Onsager's bound for 62 ions in an anisotropic harmonic trap

62 classical point ions move in three dimensions: 50 of kind A (charge q = 1) and 12 of kind B (charge q = 4). A pair at distance r has the energy qq′/r, and the trap gives each particle q(x² + 2y² + 4z²)/2. Enclose the lowest energy E₀.

Bounds are rounded outwards (lower ones down, upper ones up), and the balanced spring constants down. Gaps come from the printed bounds.

Onsager's idea is to smear each charge over a ball of radius a. By Newton's theorem that can only lower the repulsions, and it adds the self-energy 3q²/(5a). The result is a charged fluid, whose energy is convex in its density, so it can't lie below the fluid's equilibrium.

The fluid. A uniform ellipsoid with charge Q = 98 cancels the trap if its semi-axes have the product 3Q/7 = 42 and its depolarizing factors are 1/7, 2/7 and 4/7. The semi-axes X, Y, Z = 6.08177, 3.60078, 1.91789 balance spring constants of 0.99999, 1.99999, 3.99999, just below the true ones, which keeps the bound valid. Its energy is 0.9Q² R_F(X², Y², Z²) = 8643.6 × 0.2640547 ≈ 2282.38, with Carlson's elliptic integral.

Smearing also raises a particle's trap energy by (7/10)qa². The two costs are least at a³ = (3/7)q, when the ball has the fluid's density, and then total 0.9q²/a. The table uses the unrounded a.
kind | a | cost each | cost in all
A | 0.7539 | 1.19372 | 59.69
B | 1.1968 | 12.03192 | 144.38
Subtracting 204.07 gives E₀ ≥ 2078.31.

The best of 300 numerical descents gives 2078.31 ≤ E₀ ≤ 2080.69. Smearing adds 19.44 to each of its second moments Σqx², which the table compares with the fluid's.
axis | fluid's edge | farthest particle | fluid's moment | crystal's | smeared crystal's
x | 6.08 | 5.44 | 725.0 | 707.3 | 726.7
y | 3.60 | 3.06 | 254.1 | 235.1 | 254.5
z | 1.92 | 1.41 | 72.09 | 52.43 | 71.87

Overlapping balls account for 14.1% of the gap (uncertified, from unrounded values): 105 AA pairs within 1.51, the closest at 1.17 (3.6%); 96 AB pairs within 1.95, the closest at 1.59 (8.2%) and 11 BB pairs within 2.39, the closest at 1.99 (2.3%). The rest is the smeared crystal's energy above the fluid's. Relative to the correlation energy, 201.7, by which the crystal undercuts the 2282.38 of the fluid, the gap is 1.2%. Other shapes, each at its best size, do no better:
smearing | lower bound | gap
hollow spheres | 2068.1 | 6.2%
Gaussian clouds | 2071.39 | 4.6%
balls of one radius, 1.019 | 2068.6 | 6.0%

By the virial theorem the trap holds a third of E₀, so in any ground state its energy is between 692.77 and 693.57.